Moment hierarchy for the mixed-field Ising antiferromagnet on the bond-decorated martini lattice, J = (1, 1, 1), g = 2.5, h = 0.4

Spins 1/2 with Pauli matrices X, Y, Z sit on the infinite martini lattice with an extra site on every bond. Its 2D cell has ten sites (A1 to A3, B, C1 to C3, D1 to D3), and D2(0,1) is D2 shifted by (0,1) cells. Each cell's twelve bonds form three symmetry classes:
class 1, J₁ = 1: A1–C1, A1–C3, A2–C1, A2–C2, A3–C2, A3–C3 (making hexagons)
class 2, J₂ = 1: A1–D2, A2–D1, A3–D3 (making dimers)
class 3, J₃ = 1: B–D1, B–D2(0,1), B–D3(1,0) (making three-arm stars)
H = Σ J ZᵢZⱼ − h Σ Xᵢ − g Σ Zᵢ counts each bond once, with g = 2.5 and h = 0.4. Bound the ground-state energy per site, e.

Bounds and proved ranges are rounded outwards (lower ends down, upper ends up), and a tiny safety margin can shift even round values. Gaps and percentages come from the printed numbers.

Let z₁, z₂, z₃ be the means of ⟨ZZ⟩ over each class, x(A), x(B), x(C), x(D) those of ⟨X⟩ over each letter's sites and m(A), m(B), m(C), m(D) those of ⟨Z⟩ over each letter's sites. Then e = 0.6 z₁ + 0.3 z₂ + 0.3 z₃ − 0.12 x(A) − 0.04 x(B) − 0.12 x(C) − 0.12 x(D) − 0.75 m(A) − 0.25 m(B) − 0.75 m(C) − 0.75 m(D). Squares give a first bound. Products are symmetrized, so that anticommuting strings cancel, and a string outside H is bounded by ±1.
Call A1 site 0 and C1, C3, D2 sites 1 to 3, with T₁ = Z₀Z₁+Z₀Z₂, T₂ = Z₀Z₃, T₃ = X₀ and T₄ = Z₀. For V = −0.86 − 0.39 T₁ − 0.42 T₂ + 0.32 T₃ + T₄,
  0 ≤ V² = 0.7396 + 0.6708 T₁ + 0.7224 T₂ − 0.5504 T₃ − 1.72 T₄ + 0.1521 T₁² + 0.3276 T₁T₂ − 0.2496 T₁T₃ − 0.78 T₁T₄ + 0.1764 T₂² − 0.2688 T₂T₃ − 0.84 T₂T₄ + 0.1024 T₃² + 0.64 T₃T₄ + T₄².
On average T₁ = 2z₁, T₂ = z₂, T₃ = x(A), T₄ = m(A), T₁² ≤ 4, T₁T₂ ≤ 2, T₁T₃ = 0, T₁T₄ = 2m(C), T₂² = 1, T₂T₃ = 0, T₂T₄ = m(D), T₃² = 1, T₃T₄ = 0 and T₄² = 1, so 1.3416 z₁ + 0.7224 z₂ − 0.5504 x(A) − 1.72 m(A) − 1.56 m(C) − 0.84 m(D) ≥ −3.282.
Call B site 0 and D1, D2(0,1), D3(1,0) sites 1 to 3, with T₁ = Z₀Z₁+Z₀Z₂+Z₀Z₃, T₂ = X₀ and T₃ = Z₀. For V = −0.86 − 0.4 T₁ + 0.32 T₂ + T₃,
  0 ≤ V² = 0.7396 + 0.688 T₁ − 0.5504 T₂ − 1.72 T₃ + 0.16 T₁² − 0.256 T₁T₂ − 0.8 T₁T₃ + 0.1024 T₂² + 0.64 T₂T₃ + T₃².
On average T₁ = 3z₃, T₂ = x(B), T₃ = m(B), T₁² ≤ 9, T₁T₂ = 0, T₁T₃ = 3m(D), T₂² = 1, T₂T₃ = 0 and T₃² = 1, so 2.064 z₃ − 0.5504 x(B) − 1.72 m(B) − 2.4 m(D) ≥ −3.282.
Call C1 site 0 and A1, A2 sites 1 to 2, with T₁ = Z₀Z₁+Z₀Z₂, T₂ = X₀ and T₃ = Z₀. For V = −1.21 − 0.37 T₁ + 0.3 T₂ + T₃,
  0 ≤ V² = 1.4641 + 0.8954 T₁ − 0.726 T₂ − 2.42 T₃ + 0.1369 T₁² − 0.222 T₁T₂ − 0.74 T₁T₃ + 0.09 T₂² + 0.6 T₂T₃ + T₃².
On average T₁ = 2z₁, T₂ = x(C), T₃ = m(C), T₁² ≤ 4, T₁T₂ = 0, T₁T₃ = 2m(A), T₂² = 1, T₂T₃ = 0 and T₃² = 1, so 1.7908 z₁ − 0.726 x(C) − 1.48 m(A) − 2.42 m(C) ≥ −3.1017.
Call D1 site 0 and A2, B sites 1 to 2, with T₁ = Z₀Z₁, T₂ = Z₀Z₂, T₃ = X₀ and T₄ = Z₀. For V = −1.21 − 0.37 T₁ − 0.37 T₂ + 0.3 T₃ + T₄,
  0 ≤ V² = 1.4641 + 0.8954 T₁ + 0.8954 T₂ − 0.726 T₃ − 2.42 T₄ + 0.1369 T₁² + 0.2738 T₁T₂ − 0.222 T₁T₃ − 0.74 T₁T₄ + 0.1369 T₂² − 0.222 T₂T₃ − 0.74 T₂T₄ + 0.09 T₃² + 0.6 T₃T₄ + T₄².
On average T₁ = z₂, T₂ = z₃, T₃ = x(D), T₄ = m(D), T₁² = 1, T₁T₂ ≤ 1, T₁T₃ = 0, T₁T₄ = m(A), T₂² = 1, T₂T₃ = 0, T₂T₄ = m(B), T₃² = 1, T₃T₄ = 0 and T₄² = 1, so 0.8954 z₂ + 0.8954 z₃ − 0.726 x(D) − 0.74 m(A) − 0.74 m(B) − 2.42 m(D) ≥ −3.1017.
Multiplying by 0.218, 0.07572, 0.1694 and 0.1591 and adding gives e ≥ −1.9829 + R, with the remainder R = 0.00417 z₁ + 0.00006 z₂ + 0.00126 z₃ − 0.00002 x(A) + 0.00168 x(B) + 0.00299 x(C) − 0.0045 x(D) − 0.0066 m(A) − 0.00203 m(B) + 0.00003 m(C) − 0.00013 m(D) (rounded away from zero). Since z₁ ≥ −1, z₂ ≥ −1, z₃ ≥ −1, x(A) ≤ 1, x(B) ≥ −1, x(C) ≥ −1, x(D) ≤ 1, m(A) ≤ 1, m(B) ≤ 1, m(C) ≥ −1 and m(D) ≤ 1, R ≥ −0.02347. So e ≥ −2.0064.

Any state bounds e from above. These repeat a unit along the given cell vectors, perhaps with commuting or disjoint gates on top, so that interval arithmetic can evaluate them on the infinite lattice.
optimized unit | repeated by | e ≤
ten unentangled spins | (1,0) (0,1) | −1.7679
ten spins with 12 commuting gates exp(−iθSᶻSᶻ), one a bond, in local axes | (1,0) (0,1) | −1.7687
one 10-site cluster | (1,0) (0,1) | −1.7686
two 10-site clusters joined by three 4-site gates | (1,0) (1,−2) | −1.7688

The matrix ⟨P†Q⟩ over any list of operators is positive semidefinite in every state. A ground state averaged over symmetries keeps its energy, so entries can be equated under translations and 6 point operations, and many vanish or coincide by spin symmetries and time reversal. Optimizing over the remaining entries, or moments, is a semidefinite program, whose dual certificate is verified in interval arithmetic. Lists are centred on A1, B, C1 and D1, with 1 included, and reach is the sum of an operator's sites' distances from the centre, in bonds. For example, with A1, C1, D2, C3 as sites 0 to 3, the matrix's real part includes
P \ Q | Z₀ | Z₁ | Z₂ | Z₃ | iY₀
Z₀ | 1 | z₁ | z₂ | z₁ | x(A)
Z₁ | z₁ | 1 | ⟨Z₁Z₂⟩ | ⟨Z₁Z₃⟩ | 0
Z₂ | z₂ | ⟨Z₁Z₂⟩ | 1 | ⟨Z₁Z₂⟩ | 0
Z₃ | z₁ | ⟨Z₁Z₃⟩ | ⟨Z₁Z₂⟩ | 1 | 0
iY₀ | x(A) | 0 | 0 | 0 | 1

rung | operators added (how many at each centre) | moments | e ≥ | relative gap to −1.7688 | seconds
1 | X, Y, Z to reach 1 (12+12+9+9); H's own bond strings to reach 1 (3+3+2+2) | 57 | −1.7698 | 0.057% | <0.1
2 | X, Y, Z to reach 2 (21+21+21+21); H's own bond strings to reach 5 (12+12+10+10) | 192 | −1.7696 | 0.045% | <0.1
3 | other Pauli strings on bonds to reach 1 (24+24+16+16) | 410 | −1.7689 | 0.0057% | 0.2
4 | products of spins two steps apart to reach 2 (54+54+45+45) | 974 | −1.7689 | 0.0057% | 1
5 | three-spin products to reach 2 (81+81+27+27) | 1224 | −1.7689 | 0.0057% | 2
6 | X, Y, Z to reach 3 (36+39+30+33); H's own bond strings to reach 9 (24+30+20+24); other Pauli strings on bonds to reach 3 (48+48+48+48) | 4007 | −1.7689 | 0.0057% | 18
Three-spin products live on connected triples.

Starting from rung 5's −1.7689, each group of operators is either dropped or extended by one shell, and the extensions' gains were used to choose rung 6:
operators | e ≥ if dropped | next reach (how many) | moments | e ≥ if extended
X, Y, Z | −1.7689 | 3 (36+39+30+33) | 2197 | −1.7689
H's own bond strings | −1.7689 | 7 (16+18+15+18) | 1654 | −1.7689
other Pauli strings on bonds | −1.7689 | 3 (48+48+48+48) | 2322 | −1.7689
products of spins two steps apart | −1.7689 | not run | – | –
three-spin products | −1.7689 | 3 (162+162+135+135) | 3060 | −1.7689

Rung 3 raises the −2.0064 worked out above to −1.7689, with a separate certificate that isn't printed. So −1.7689 ≤ e ≤ −1.7688. Diagonalizing 10 sites with periods (1,0) (0,1) gives an uncertified −1.7689. Minimizing and maximizing a mean under rung 5 and e ≤ −1.7688 bounds it too.
symmetry-averaged mean | rung 6, uncertified | best trial state | proved range
z₁ | −0.760 | −0.761 | −0.778 to −0.741
z₂ | −0.760 | −0.761 | −0.778 to −0.741
z₃ | −0.760 | −0.761 | not run
x(A) | 0.645 | 0.644 | not run
x(B) | 0.645 | 0.645 | not run
x(C) | 0.107 | 0.107 | not run
x(D) | 0.107 | 0.106 | not run
m(A) | −0.762 | −0.763 | not run
m(B) | −0.762 | −0.763 | not run
m(C) | 0.994 | 0.994 | not run
m(D) | 0.994 | 0.994 | 0.991 to 0.995
ZZ on A1–B(0,−1) (2 steps) | 0.583 | not run | 0.554 to 0.612
ZZ on A1–A2 (2 steps) | 0.583 | not run | 0.554 to 0.612
ZZ on A1–C2 (3 steps) | −0.757 | not run | −0.776 to −0.738
ZZ on A1–D1(0,−1) (3 steps) | −0.757 | not run | not run
ZZ on A1–A2(0,−1) (4 steps) | 0.581 | not run | not run

At other values of h, rung 5 and a state with commuting gates, its repeating unit and angles chosen afresh for each row, give these bounds, beside some of the rung's uncertified means:
h | e ≥ | e ≤ | relative gap | x(A) | x(B) | x(C) | x(D) | ZZ on A1–B(0,−1)
0 | −1.7001 | −1.6999 | 0.012% | 0.00 | 0.00 | 0.00 | 0.00 | 1.00
0.2 | −1.7183 | −1.7182 | 0.0058% | 0.38 | 0.38 | 0.05 | 0.05 | 0.86
0.6 | −1.8450 | −1.8443 | 0.038% | 0.81 | 0.81 | 0.18 | 0.18 | 0.34
0.8 | −1.9415 | −1.9398 | 0.088% | 0.90 | 0.90 | 0.28 | 0.28 | 0.18
1.2 | −2.1822 | −2.1785 | 0.17% | 0.97 | 0.97 | 0.47 | 0.47 | 0.05